An acceptor in a cubic valence band without spin–orbit coupling under uniaxial strain

The Luttinger parameters are γ₁ = 1, γ₂ = 0.05 and γ₃ = 0.1. With spin-1 matrices J, in effective atomic units, H = 0.6p² − 0.15Σ_a p_a²J_a² − 0.3Σ_(a<b) p_ap_b(J_aJ_b + J_bJ_a) + 0.25J_z² − 1/r. Enclose E, the lowest level with F_z = L_z + J_z ≡ 0 mod 4 and even parity, in the 3D continuum.

Bounds, including intermediate ones, are rounded outwards (lower ones down, upper ones up); even an exact value may get a small safety margin. Gaps and percentages come from the printed numbers.

The bands' inverse masses are 0.9 and 1.2 along [001], and 0.8 and 1.4 along [111]. At p = 0 the states J_z = 1, 0, −1 have energies 0.25, 0 and 0.25, so the lowest edge is E₀ = 0. The kinetic energy is ½p·Gp for a 9×9 matrix G, whose symmetric choice has eigenvalues 0.6 (×3), 0.9 (×2), 1.2 (×3) and 1.8. The momenta commute, so 0.15iε_abc J_c can be added to G_ab for free, which makes them 0.75 (×5), 1.05 (×3) and 2.1.

The kinetic energy is at least 0.3745p², and the sector's lowest Coulomb level has n = 1, so E ≥ −1/(2·0.749·1²) ≥ −0.6676. From above, the trial function e^(−λr) with nℓ, m, spin = 1s, 0, 0 has ⟨H⟩ = 0.5λ² − λ, and λ = 1 gives E ≤ −0.5.

To prove E ≥ ε, show that H − ε has no negative eigenvalue. For a share t of the kinetic energy, write H − ε = [t(p² + λ²)/2 − 1/r] + W. The bracket is diagonal in the Sturmians, which are Coulomb functions with the common exponent λ and ⟨1/r⟩ = 1. Its entries are tλn − 1, with n = radial nodes + ℓ + 1, so only the first few are negative. W is a sum of squares ‖Xψ‖². Projecting each Xψ on a few Sturmians can only lower it, and leaves a finite matrix (Bazley–Fox).

Take t = 0.74, λ = 1.25 and ε = −0.5782, so that W = ½p·(G − 0.74)p + diag(0.250075, 0.000075, 0.250075). Drop the last term, which is positive. Let c₁ to c₁₀ be ψ's coefficients on (nℓ, m, spin) = (1s, 0, 0), (2s, 0, 0), (3s, 0, 0), (3d, 1, −1), (3d, 0, 0), (3d, −1, 1), (4s, 0, 0), (4d, 1, −1), (4d, 0, 0), (4d, −1, 1). The bracket is nonnegative on all others, and on these it gives
  −0.075c₁² + 0.85c₂² + 1.775c₃² + 1.775c₄² + 1.775c₅² + 1.775c₆² + 2.7c₇² + 2.7c₈² + 2.7c₉² + 2.7c₁₀².
Projected on n ≤ 3, the term in p·(G − t)p adds
  0.1463(c₁ + (√2/3)c₂ − (√3/3)c₃ + (10√2/13)c₄ − (10√6/39)c₅ + (10√2/13)c₆ − (1/3)c₇ + (10√3/39)c₈ − (10/39)c₉ + (10√3/39)c₁₀)²
  + 0.1625(c₂ − (√2/2)c₇ + (5√6/13)c₈ − (5√2/13)c₉ + (5√6/13)c₁₀)²
  + 0.05942(c₄ − 1.051c₅ − 0.07282c₆ + (√6/6)c₈ − 0.4291c₉ − 0.02973c₁₀)²
  + 0.1467(c₅ − 0.4568c₆ + (√6/6)c₉ − 0.1865c₁₀)²
  + 0.02850(c₆ + (√6/6)c₁₀)²
  + 0.04952(c₈ − 1.051c₉ − 0.07282c₁₀)²
  + 0.1222(c₉ − 0.4568c₁₀)²
  + 0.02375(c₁₀)².
The sum has the diagonal 0.0713, 1.05, 1.82, 2.01, 2.05, 2.01, 2.80, 2.93, 2.97, 2.93. Eliminating c₁₀ down to c₁ gives the pivots 2.93, 2.96, 2.91, 2.79, 2.00, 2.03, 1.98, 1.81, 1.01, 0.039. With no negative pivots, E ≥ −0.5782.

Now every square is projected on n ≤ N + 1 and ℓ ≤ max ℓ + 1. The upper bound is Rayleigh–Ritz's on n ≤ N, with its own λ, and both are checked in interval arithmetic.
N | max ℓ | functions | λ | t | lower | upper | gap/binding | seconds, given λ
1 | 0 | 1 | 1.2 | 0.74 | −0.551 | −0.500 | 0.098 | 0.04
2 | 1 | 2 | 1.2 | 0.73 | −0.534 | −0.500 | 0.065 | 0.04
3 | 2 | 6 | 1.2 | 0.73 | −0.5264 | −0.5182 | 0.016 | 0.04
5 | 4 | 21 | 1.2 | 0.72 | −0.5223 | −0.51954 | 0.0053 | 0.05
7 | 5 | 43 | 1.2 | 0.72 | −0.5210 | −0.51983 | 0.0023 | 0.05
10 | 6 | 112 | 1.2 | 0.72 | −0.52036 | −0.519882 | 9.2e-4 | 0.08
14 | 7 | 192 | 1.2 | 0.72 | −0.52009 | −0.519895 | 3.8e-4 | 0.2
20 | 8 | 468 | 1.2 | 0.72 | −0.519971 | −0.519897 | 1.4e-4 | 0.6
24 | 9 | 600 | 1.2 | 0.72 | −0.519943 | −0.519898 | 8.7e-5 | 1
The binding energy obeys 0.519898 ≤ −E ≤ 0.519943, and relative gaps use its lower end. The earlier lower bounds fall short of the best upper one by 28% (G's least eigenvalue) and 11% (the worked projection).

Keeping only the lowest angular momenta, at N = 14 and the same λ, with t searched afresh:
max ℓ | its weight in ψ at N = 24 (uncertified) | lower | upper
0 | 0.9871 | −0.5264 | −0.499
2 | 0.0128 | −0.52012 | −0.51977
4 | 5.8e-5 | −0.52009 | −0.519893

The best Ritz function's moments (uncertified), with the first trial's in brackets, are ⟨1/r⟩ ≈ 1.04 (1.00), ⟨r⟩ ≈ 1.44 (1.50), ⟨p²⟩ ≈ 1.12 (1.00) and ⟨J_z²⟩ ≈ 0.0104 (0).

Varying the coefficient of J_z²:
coefficient of J_z² | binding at least | at most
0 | 0.52317 | 0.52329
0.125 | 0.52134 | 0.52145
0.25 | 0.51989 | 0.51995
0.5 | 0.51773 | 0.51784
1 | 0.51495 | 0.51506

The sector's lowest level of H + gJ_z² is concave in g, and its slope is the mean ⟨J_z²⟩. So the chords between lower bounds at ±g and E ≤ −0.519898 enclose that mean.
g | lower at g | lower at −g | mean ≥ | ≤
0.07 | −0.519255 | −0.520712 | 0.0091 | 0.0117
0.007 | −0.519870 | −0.520016 | 0.004 | 0.017
0.0008 | −0.519934 | −0.519951 | −0.05 | 0.07